Weighted clusters for a compass-type model on the diamond lattice

Spins 1/2 with Pauli matrices σ = (X, Y, Z) sit on the infinite diamond lattice. Its 3D cell has six sites (A1 to A6), and A2(−1,0,0) is A2 shifted by (−1,0,0) cells. Each cell's twelve bonds are equivalent, with K = 1: x-bonds A1–A2, A1–A2(−1,0,0), A4–A6, A4–A6(0,−1,0); y-bonds A1–A3, A1–A3(0,1,0), A5–A6(0,0,1), A5–A6(1,0,1); z-bonds A2–A5, A2–A5(0,1,0), A3–A4, A3–A4(−1,0,0).
H = Σ K σᵞᵢσᵞⱼ counts each bond once. Here γ is the bond's own axis. Bound the ground-state energy per site, e.

Bounds are rounded outwards (lower ones down, upper ones up). Gaps and percentages come from the printed numbers.

Let k be the mean of ⟨σᵞσᵞ⟩ over the bonds. Then e = 2k. A symmetry that permutes the bonds' axes permutes X, Y and Z with them, by a rotation that includes time reversal if the permutation is odd. A site's half of its bonds splits by axis into anticommuting sums, with norms (1, 1) at A1. Their squares add, so e ≥ −√(1² + 1²) ≥ −1.4143.

Any state bounds e from above. These repeat a unit along the given cell vectors, perhaps with commuting or disjoint gates on top, so that interval arithmetic can evaluate them on the infinite lattice.
optimized unit | repeated by | e ≤
six unentangled spins | (1,0,0) (0,1,0) (0,0,1) | −1 + 10⁻⁶
six spins with 12 commuting gates exp(−iθSᶻSᶻ), one a bond, in local axes | (1,0,0) (0,1,0) (0,0,1) | −1.1211
one 15-site and one 9-site cluster | (2,2,0) (1,−1,0) (0,1,1) | −1.0856
one 15-site and one 9-site cluster joined by six 4-site gates | (2,2,0) (1,−1,0) (0,1,1) | −1.1218

For Anderson's cluster bound, spread one cell's total coupling, 12 for k, over the matching terms in a cluster, to make an operator W. Averaged over its symmetry copies, ⟨W⟩ = 6e in the ground state, so e ≥ λ/6 for its lowest eigenvalue λ. The weights can be tuned, and other terms added with weights that cancel over equivalent places, since neither changes that average. These are six of 39 clusters tried with tuned weights, each the best trade-off of bound and simplicity in its size range, except IV, picked as a weaker contrast:
I, A1 with three of its four neighbours: A1, A2(−1,0,0), A3, A3(0,1,0)
II, A1 with its four neighbours and two further sites: A1, A2(−1,0,0), A2, A3, A3(0,1,0), A4(−1,0,0), A4(−1,1,0)
III, a hexagon with two of its twelve neighbours: A1, A2, A5, A2(0,−1,0), A1(0,−1,0), A3, A4, A6(0,0,1)
IV, A1 with its four neighbours and four further sites: A1, A2, A3, A2(−1,0,0), A3(0,1,0), A1(1,0,0), A1(−1,0,0), A1(0,1,0), A1(0,−1,0)
V, A1 with its four neighbours and six further sites: A1, A2(−1,0,0), A2, A3, A3(0,1,0), A1(0,1,0), A1(0,−1,0), A4(−1,0,0), A4(−1,1,0), A5(−1,0,0), A5(−1,1,0)
VI, A1 with its four neighbours and eight further sites: A1, A2, A3, A2(−1,0,0), A3(0,1,0), A4, A5, A4(−1,0,0), A4(0,1,0), A5(−1,0,0), A5(0,1,0), A4(−1,1,0), A5(−1,1,0)

The table has certified lower bounds on e, with the number of free weights in brackets. The gap is from a row's best bound to the best trial state's energy, relative to that energy's magnitude, 1.1218.
cluster | sites | bonds | equal weights | tuned weights | added pair terms | added four-site terms | gap | seconds
I | 4 | 3 | −1.4908 | −1.4143 (1) | −1.4143 (5) | none free | 26% | 0.1
II | 7 | 6 | −1.4468 | −1.3334 (3) | −1.2818 (26) | −1.2815 (90) | 14% | 0.6
III | 8 | 8 | −1.3066 | −1.3066 (2) | −1.3066 (14) | −1.3066 (64) | 16% | 0.6
IV | 9 | 8 | −1.7072 | −1.4143 (1) | −1.2613 (9) | −1.2613 (17) | 12% | 0.5
V | 11 | 10 | −1.3831 | −1.2693 (5) | −1.2302 (67) | not run | 9.7% | 15
VI | 13 | 12 | −1.4773 | −1.2621 (1) | −1.2188 (17) | not run | 8.6% | 12
On VI, tuned weights close 61% of the gap from −1.4773 and added pair terms 12%.

Number the sites of V from 1 to 11. Each row's terms share its weight evenly.
for | terms | equal weight | mean in a ground state of that W | tuned weight
k | 1–2 | 1.2 | −0.306 | 2.7
k | 1–3 | 1.2 | −0.563 | 1.3
k | 1–4, 1–5 | 2.4 | −0.716 | 4.5
k | 2–10, 2–11 | 2.4 | −0.946 | 1.1
k | 4–7, 5–6 | 2.4 | −0.854 | 0.4
k | 4–8, 5–9 | 2.4 | −0.507 | 2
Equal weights let k be −0.946 on 2–10 but −0.306 on the equivalent 1–2. Tuning gives these two terms the weights 0.55 and 2.7, and both means become −0.635 in a mixture of the tuned W's lowest states. With these rounded weights, interval Cholesky factorization proves W ≥ −7.6168, so e ≥ −1.2695. The table's −1.2693 comes from a separate certificate, with the weights tuned to seven decimals.

That optimum still tells apart operators that the lattice makes equivalent. Added terms equalize the set below, the best of up to four tried, using four of the 62 further free weights.
added terms | mean beforehand | weight
Y₁Y₆, Y₁Y₇ | 0.542 | −1.72
X₂X₃ | 0.712 | 1.04
Y₄Y₅ | 0.640 | 0.51
X₈X₉ | −0.333 | 0
Z₁₀Z₁₁ | 1.000 | 0.17
The six earlier weights are now 3.48, 2.92, 5.01, 0.71, −0.86, 0.74. With this rounding, W ≥ −7.3818, so e ≥ −1.2303, a gain of 0.0392. The table's −1.2302 comes from a separate certificate, with all 67 free weights tuned to seven decimals.

The best lower bound is the table's entry for VI with added pair terms, whose certificate isn't printed. So −1.2188 ≤ e ≤ −1.1218, which is 0.1218 to 0.2188 below the unentangled state's −1. Diagonalizing 12 sites with periods (1,1,0) (1,−1,0) (0,1,1) gives an uncertified −1.2101.